A donor in an anisotropic sheet and a parabolic channel

The masses along x and y are 1 and 5. In effective atomic units H = ½p_x² + 0.1p_y² + 0.00625y² − 1/r. Enclose E, the lowest level with even parity under x → −x and even parity under y → −y, in the 2D continuum.

Bounds are rounded outwards (lower ones down, upper ones up). Gaps and percentages come from the printed numbers.

Without the attraction the spectrum starts at E₀ = 0.025, the zero-point energy of the well.

Lowering every inverse mass to 0.2 and dropping the harmonic term leaves a Coulomb level with n = 1/2, so E ≥ −1/(2·0.2·0.5²) ≥ −10.000. From above, the trial function e^(−λr) with n, abs(m) = 1/2, 0 has ⟨H⟩ = 0.3λ² − 2λ + 0.0046875/λ², and λ = 3.3 gives E ≤ −3.332.

To prove E ≥ ε, show that H − ε has no negative eigenvalue. For a share t of the kinetic energy, write H − ε = [t(p² + λ²)/2 − 1/r] + W. The bracket is diagonal in the Sturmians, which are Coulomb functions with the common exponent λ and ⟨1/r⟩ = 1. Its entries are tλn − 1, with n = radial nodes + |m| + ½, so only the first few are negative. W is a sum of squares ‖Xψ‖². Projecting each Xψ on a few Sturmians can only lower it, and leaves a finite matrix (Bazley–Fox).

Take t = 0.2, λ = 7.2 and ε = −5.185, so that W = 0.4p_x² + 0.00625y² + 0.001. Drop the last term, which is positive. Let c₁ to c₈ be ψ's coefficients on (n, abs(m)) = (1/2, 0), (3/2, 0), (5/2, 0), (5/2, 2), (7/2, 0), (7/2, 2), (9/2, 0), (9/2, 2). The bracket is nonnegative on all others, and on these it gives
  −0.28c₁² + 1.16c₂² + 2.6c₃² + 2.6c₄² + 4.04c₅² + 4.04c₆² + 5.48c₇² + 5.48c₈².
Projected on n ≤ 5/2, the term in p_x² adds
  0.6000(c₁ + (3/5)c₂ − c₃ − √3 c₄ − (3/5)c₅ − (√15/5)c₆)²
  + 0.8640(c₂ − c₅ − (√15/3)c₆)².
The term in y² adds
  6.279e-6(c₁ − 3.000c₂ + 3.000c₃ − 2.887c₄ − 1.000c₅ + 1.291c₆)²
  + 2.512e-5(c₂ − 3.000c₃ + 1.443c₄ + 3.000c₅ − 2.582c₆ − 1.000c₇ + 1.118c₈)².
The sum has the diagonal 0.320, 2.24, 3.20, 4.40, 5.12, 5.84, 5.48, 5.48. Eliminating c₈ down to c₁ gives the pivots 5.48, 5.48, 5.84, 4.79, 4.25, 2.94, 1.75, 0.011. With no negative pivots, E ≥ −5.185.

Now every square is projected on n ≤ N + 1 and abs(m) ≤ max abs(m) + 1. The upper bound is Rayleigh–Ritz's on n ≤ N, with its own λ, and both are checked in interval arithmetic.
N | max abs(m) | functions | λ | t | lower | upper | gap/binding | seconds, given λ
1/2 | 0 | 1 | 7 | 0.2 | −5.4 | −3.32 | 0.49 | 0.02
3/2 | 1 | 2 | 7 | 0.19 | −5.19 | −3.33 | 0.44 | 0.04
5/2 | 2 | 4 | 7 | 0.18 | −4.64 | −3.99 | 0.15 | 0.03
9/2 | 4 | 9 | 7 | 0.17 | −4.42 | −4.146 | 0.065 | 0.02
13/2 | 6 | 16 | 7 | 0.17 | −4.32 | −4.179 | 0.033 | 0.03
19/2 | 9 | 30 | 7 | 0.17 | −4.261 | −4.1905 | 0.017 | 0.03
27/2 | 13 | 56 | 7 | 0.17 | −4.232 | −4.1957 | 0.0086 | 0.04
39/2 | 17 | 108 | 7 | 0.17 | −4.215 | −4.1972 | 0.0042 | 0.05
55/2 | 21 | 198 | 7 | 0.17 | −4.2068 | −4.1978 | 0.0021 | 0.09
79/2 | 27 | 378 | 7 | 0.17 | −4.2024 | −4.1979 | 0.0011 | 0.3
109/2 | 35 | 684 | 7 | 0.17 | −4.2004 | −4.1980 | 5.7e-4 | 0.8
The binding energy obeys 4.2230 ≤ E₀ − E ≤ 4.2254, and relative gaps use its lower end. The earlier lower bounds fall short of the best upper one by 137% (heaviest mass) and 23% (the worked projection).

At N = 55/2 and ε = −4.2068, W = 0.415p_x² + 0.015|p_y − 0.25iy|² + 0.0053125y² + 0.04555. Without the term in p_x², the bound is −10.9; without |p_y − 0.25iy|², the bound is −4.51; without y², the bound is −4.2069.

Keeping only the lowest angular momenta, at N = 55/2 and the same λ, with t searched afresh:
max abs(m) | its weight in ψ at N = 109/2 (uncertified) | lower | upper
0 | 0.92045 | −4.66 | −3.33
2 | 0.07376 | −4.253 | −4.08
4 | 0.00528 | −4.212 | −4.184
6 | 4.6e-4 | −4.2074 | −4.1962
8 | 4.4e-5 | −4.2069 | −4.1976

The best Ritz function's moments (uncertified), with the first trial's in brackets, are ⟨1/r⟩ ≈ 8.40 (6.60), ⟨x²⟩ ≈ 0.0798 (0.0689), ⟨y²⟩ ≈ 0.0203 (0.0689), ⟨p_x²⟩ ≈ 4.85 (5.45) and ⟨p_y²⟩ ≈ 17.7 (5.45).

Other levels, bounded the same way:
sector | level | lower | upper | level − E ≥ | ≤
odd in x, even in y | 1 | −0.3051 | −0.3050 | 3.8929 | 3.8954

Varying the coefficient of y²:
coefficient of y² | E₀ | binding at least | at most
0.001 | 0.01 | 4.2080 | 4.2132
0.004 | 0.02 | 4.2180 | 4.2232
0.00625 | 0.025 | 4.2230 | 4.2254
0.016 | 0.04 | 4.2377 | 4.2429